Second-order bounds on the number of promoted electrons in LiBe

LiBe has a bond of 2.57 Å, with z pointing from Li to Be. Ĥ is the Coulomb Hamiltonian of 3 electrons in all 26 cc-pVDZ orbitals outside a frozen core of 4 electrons, where Hartree–Fock (ROHF) fills 3σ² 4σ¹. Its rounded integrals define a finite-basis problem, not the continuum one. Energies are in Eh, with totals counted from E(ROHF) = −22.003 Eh. The lowest spin-averaged Fock levels are 3σ −0.287 (61% on Be), 4σ −0.053 (82% on Be), 5σ 0.020 (88% on Li), 1π 0.029 (88% on Li), 6σ 0.081 and 2π 0.105. Percentages are uncertified weights of orbitals on atoms and, below, of vectors in excitations i → a of the ROHF determinant (only the largest are listed).

ψ is the lowest of 1628 ²A₁ states (in C₂v), and A is the number of promoted electrons, the total occupation of the orbitals that ROHF leaves empty. Operators are projected on these states. Enclose ⟨A⟩ in ψ with a width quadratic in the error of the trial states φ: Ritz vectors in the Hartree–Fock determinant's Krylov spaces. A sharp floor under the second level may be used. Bounds are rounded outwards. Widths are taken from the printed bounds; other table entries, intermediate steps and diagnostics use unrounded values.

As exceptions, shares of the width and ratios quoted in the text come from the printed numbers. The bound s on the sine of φ's angle to ψ is rounded up.

The one-electron matrix of A has the rounded eigenvalues 0 (×2), 1 (×24). Filling the unrounded ones from either end with 2 up spins and 1 down spin gives A₋ = 0 ≤ A ≤ A₊ = 3. The second ²A₁ level (60% 4σ → 5σ), rounded down, is β = −0.010. A verified Cholesky factorization of Ĥ − β plus a rank-one term proves that only ψ lies below it (this step needs the whole matrix, and is not timed below). Let E and a be the means in φ, r = (Ĥ − E)φ, σ = ‖r‖ and f = (A − a)φ. By Temple and Eckart, the sine of φ's angle to ψ is at most s = σ/√(σ² + (β − E)²).

For x ⊥ φ, subtracting [Ĥ, |x⟩⟨φ| − |φ⟩⟨x|] from A leaves ⟨A⟩ unchanged since ψ is an eigenstate (the hypervirial theorem). In φ, the mean becomes a′ = a − 2⟨r, x⟩ and the spread ρ = ‖f − Kx‖, where K is Ĥ − E projected off φ. Splitting ψ along and across φ then puts ⟨A⟩ between a′ ∓ 2sρ + s²(A∓ − a′ ∓ 2σ‖x‖), and solving Kx ≈ f removes the term linear in s.

Krylov 16 has E = −0.0541 and σ = 0.001715, so s = 0.001715/√(0.001715² + 0.0441²) ≈ 0.0389. It has a = 0.23456, ‖f‖ = 0.6004 and ⟨r, f⟩ = −1.89×10⁻⁵. On f, K has mean 0.46824 and root mean square 0.57581, so the best multiple is x = (0.46824/0.57581²) f = 1.41 f, with ρ = 0.6004×√(1 − (0.46824/0.57581)²) ≈ 0.349. With x minimizing ρ among m vectors f, Kf, …:
m | ms | ρ | ‖x‖ | a′ | 2sρ | lower | upper
0 | – | 0.600 | 0 | 0.23456 | 0.0466 | 0.187 | 0.286
1 | 6 | 0.349 | 0.848 | 0.23461 | 0.0271 | 0.207 | 0.266
2 | 17 | 0.234 | 1.35 | 0.23468 | 0.0182 | 0.216 | 0.258
4 | 31 | 0.172 | 1.92 | 0.23483 | 0.0133 | 0.221 | 0.253
8 | 46 | 0.0526 | 4.71 | 0.23553 | 0.00409 | 0.231 | 0.244
16 | 66 | 0.00104 | 5.14 | 0.23550 | 8.11×10⁻⁵ | 0.2350 | 0.2398
32 | 96 | 9.72×10⁻⁷ | 5.14 | 0.23550 | 7.55×10⁻⁸ | 0.2351 | 0.2397

At m = 16 the bounds are 0.23550 − 8.11×10⁻⁵ − 0.00151×(0.236 + 0.018) and 0.23550 + 8.11×10⁻⁵ + 0.00151×(2.765 + 0.018). The two terms in ρ are then 3.4% of the width, against 94% at m = 0. The last x is 51% 4σ → 5σ, 11% 3σ → 5σ and 9.3% ROHF, and its largest contributions to a′ − a are 0.00072 (3σ → 5σ), 0.00032 (4σ → 5σ) and 0.00023 (4σ → 7σ).

Diagonalization gives 0.2355, from which these errors are counted. Trial states that give no bound, or are all but exact, are left out. Each row uses the first m within 15% of its best width (before clipping to A's range), and the last column divides its width by 0.236, the distance from ROHF's 0 to the uncertified true 0.236 (A₋ or A₊ marks a bound no better than that):
φ | dimension | σ | s | error of a | of the last a′ | width at m = 0 | m used | lower | upper | relative width
Krylov 2 | 2 | 0.0970 | 0.963 | −0.16 | −0.10 | 3.0 | 2 | A₋ | A₊ | 13
Krylov 4 | 4 | 0.0313 | 0.610 | −0.070 | −0.041 | 1.9 | 4 | A₋ | 1.4 | 5.9
Krylov 6 | 6 | 0.0179 | 0.391 | −0.047 | −0.027 | 1.1 | 8 | 0.12 | 0.67 | 2.3
Krylov 8 | 8 | 0.0174 | 0.374 | −0.034 | −0.013 | 1.1 | 16 | 0.17 | 0.63 | 1.9
Krylov 12 | 12 | 0.00606 | 0.137 | −0.010 | −0.00073 | 0.39 | 16 | 0.229 | 0.288 | 0.25
Krylov 16 | 16 | 0.00171 | 0.0389 | −0.00097 | −3.2×10⁻⁵ | 0.099 | 16 | 0.2350 | 0.2398 | 0.020

From Krylov 4 to Krylov 16, s falls 16-fold, the plain width 19-fold and the corrected one 290-fold. The largest changes of occupation from ROHF are 3σ −0.183, 4σ −0.053, 5σ +0.060, 1π +0.028 and 2π +0.065 (uncertified).

Changing Li–Be from 2.57 Å, with new orbitals, Krylov 16 gives:
Li–Be | ROHF | range | s | m | ρ | a′ | lower | upper
2.20 Å | 0 | [0, 3] | 0.052 | 16 | 0.0026 | 0.2196 | 0.2186 | 0.2273
3.50 Å | 0 | [0, 3] | 0.0094 | 16 | 0.00070 | 0.20262 | 0.20259 | 0.20288
4.10 Å | 0 | [0, 3] | 0.0035 | 32 | 2.7×10⁻⁷ | 0.191911 | 0.191908 | 0.191945

So ⟨A⟩ is higher at 2.57 Å than at any other value shown.